Closed-form bounds for a C₂₂H₁₆ hydrocarbon with four hexagons in the Hubbard model

The molecule is C₂₂H₁₆, with the SMILES C=Cc1ccc2cc3c(C=C)c4ccccc4cc3cc2c1. Its 22 carbons, numbered in that order, have one π orbital each, and the 25 bonds are 1–2–…–11, 12–13–…–22, 3–22, 6–21, 8–19, 9–12 and 12–17. The Hamiltonian is H = −t Σ hᵢⱼ + U Σ nᵢ↑nᵢ↓, where hᵢⱼ = Σσ (c†ᵢσ cⱼσ + h.c.) hops along a bond. Here t = 1 and U = 6, so energies are in units of t.

We bracket E₀, the lowest energy of this finite lattice model with 22 π electrons, from the bond graph and its spectrum. Working figures are rounded, while bounds come from interval arithmetic.

Bounds are rounded outwards (lower ones down, upper ones up), and working figures to the nearest. Gaps and percentages come from the printed bounds, and a percentage after “at least” is rounded down.

The graph is bipartite, with the 11 atoms 1, 3, 5, 7, 9, 11, 13, 15, 17, 19 and 21 on one sublattice and 11 on the other, so by Lieb's theorem the ground state has spin 0. Its adjacency matrix A has no zero eigenvalues, and the eigenvalues are ±x, where y = x² solves y¹¹ − 25y¹⁰ + 264y⁹ − … − 25 = 0. So x = 2.51429, 2.25196, 1.88957, 1.66085, 1.52215, 1.23460, 1.12602, 1, 0.83940, 0.63404 and 0.24985. Dropping the repulsion gives E₀ ≥ −2Σx ≥ −29.846.

At half filling the repulsion equals 3Σ(nᵢ − 1)². Give each atom all of its repulsion and half of each hop. Its d neighbours act as one orbital with hopping √d/2, so that star's lowest energy is 1.5 − √(2.25 + d). With two of degree 1, 12 of degree 2 and eight of degree 3, E₀ ≥ −2×0.3028 − 12×0.5616 − 8×0.7913 = −13.6752.

Langer and Mattis's bound splits H − 33 by spin, into two copies of Tσ + 1.5Σsᵢ(nᵢσ − ½), where Tσ is one spin's hopping and sᵢ = 2nᵢ,−σ − 1 = ±1 is conserved. With s the diagonal matrix of those signs, each is at least −½tr√(A² + 2.25 − 1.5(As + sA)). Changing sign on one sublattice reverses only the last term, so by concavity it can be dropped:
E₀ ≥ 33 − tr√(A² + 2.25) ≈ 33 − 2(2.9277 + 2.7058 + 2.4126 + 2.2380 + 2.1370 + 1.9427 + 1.8756 + 1.8028 + 1.7189 + 1.6285 + 1.5207) = −12.8206, and the certified bound is E₀ ≥ −12.821.

Counting closed walks avoids the eigenvalues. From tr A² = 50, Jensen's inequality gives E₀ ≥ 33 − 22√(25/11 + 2.25) ≥ −13.787. The graph has 25 bonds, 36 two-bond paths, 52 three-bond paths, eight three-armed stars and four 6-cycles, so tr A⁴ = 2×25 + 4×36 = 194 and tr A⁶ = 2×25 + 12×36 + 6×52 + 12×8 + 12×4 = 938. The Gauss rule with these moments of y = x² has nodes at the roots of 221y² − 1367y + 1158, 1.013 and 5.173, with weights 15.337 and 6.663. It can only overestimate √(y + 2.25), whose fourth derivative is negative, so E₀ ≥ −12.858, which recovers 96% of the 0.966 that Jensen lost.

For upper bounds, let the two spins fill the negative levels of −A with opposite staggered potentials ±Δ. At Δ = 2.6, with ω = √(x² + Δ²), each eigenvalue ±x contributes −x²/ω to the hopping energy and Δ/ω to the total staggered moment.

x | eigenvalues | ω | x²/ω | Δ/ω
2.51429 | 2 | 3.61686 | 1.74783 | 0.71886
2.25196 | 2 | 3.43967 | 1.47436 | 0.75589
1.88957 | 2 | 3.21411 | 1.11088 | 0.80893
1.66085 | 2 | 3.08519 | 0.89409 | 0.84274
1.52215 | 2 | 3.01280 | 0.76903 | 0.86298
1.23460 | 2 | 2.87824 | 0.52957 | 0.90333
1.12602 | 2 | 2.83336 | 0.44750 | 0.91764
1.00000 | 2 | 2.78568 | 0.35898 | 0.93334
0.83940 | 2 | 2.73214 | 0.25789 | 0.95163
0.63404 | 2 | 2.67619 | 0.15022 | 0.97153
0.24985 | 2 | 2.61198 | 0.02390 | 0.99541

The hopping energy is −15.52850, and the moment per atom is m = 0.878389. Each atom's double occupancy is (1 − mᵢ²)/4, and uneven moments only lower the total, so this spin-density wave's repulsion is at most 33(1 − m²) ≈ 7.53828, and E₀ ≤ −7.990. A self-consistent unrestricted determinant reaches −8.019, with |n↑ − n↓| = 0.94 (1, 11), 0.89 (2, 4, 5, 7, 10, 13, 14, 15, 16, 18, 20, 22), 0.85 (9) and 0.84 (3, 6, 8, 12, 17, 19, 21) on the atoms in brackets.

A product of singlets puts the six-electron ground state on the hexagons {3, 4, 5, 6, 21, 22} and {8, 9, 12, 17, 18, 19} (at most −2.6485 each) and the two-electron one on 1–2, 10–11, 13–14 and 15–16 (3 − √13 = −0.6056 each), and leaves one electron on each of atoms 7 and 20. The other nine bonds average to zero, so E₀ ≤ −7.719.

With the unrestricted determinant, −12.821 ≤ E₀ ≤ −8.019, a gap of 60% of that state's binding energy from separate atoms. A matrix-product state of bond dimension 200 reaches −10.186, so at least 45% of that gap is on the upper side. The ground state is also a trial state at any other U′, with energy E₀ + (U′ − 6)D, where D = Σ⟨nᵢ↑nᵢ↓⟩. Langer and Mattis's bound is −19.848 at U′ = 2.5 and −6.882 at U′ = 13.5, so (−6.882 + 10.186)/7.5 ≤ D ≤ (−10.186 + 19.848)/3.5. The mean double occupancy D/22 therefore lies between 0.020 and 0.126.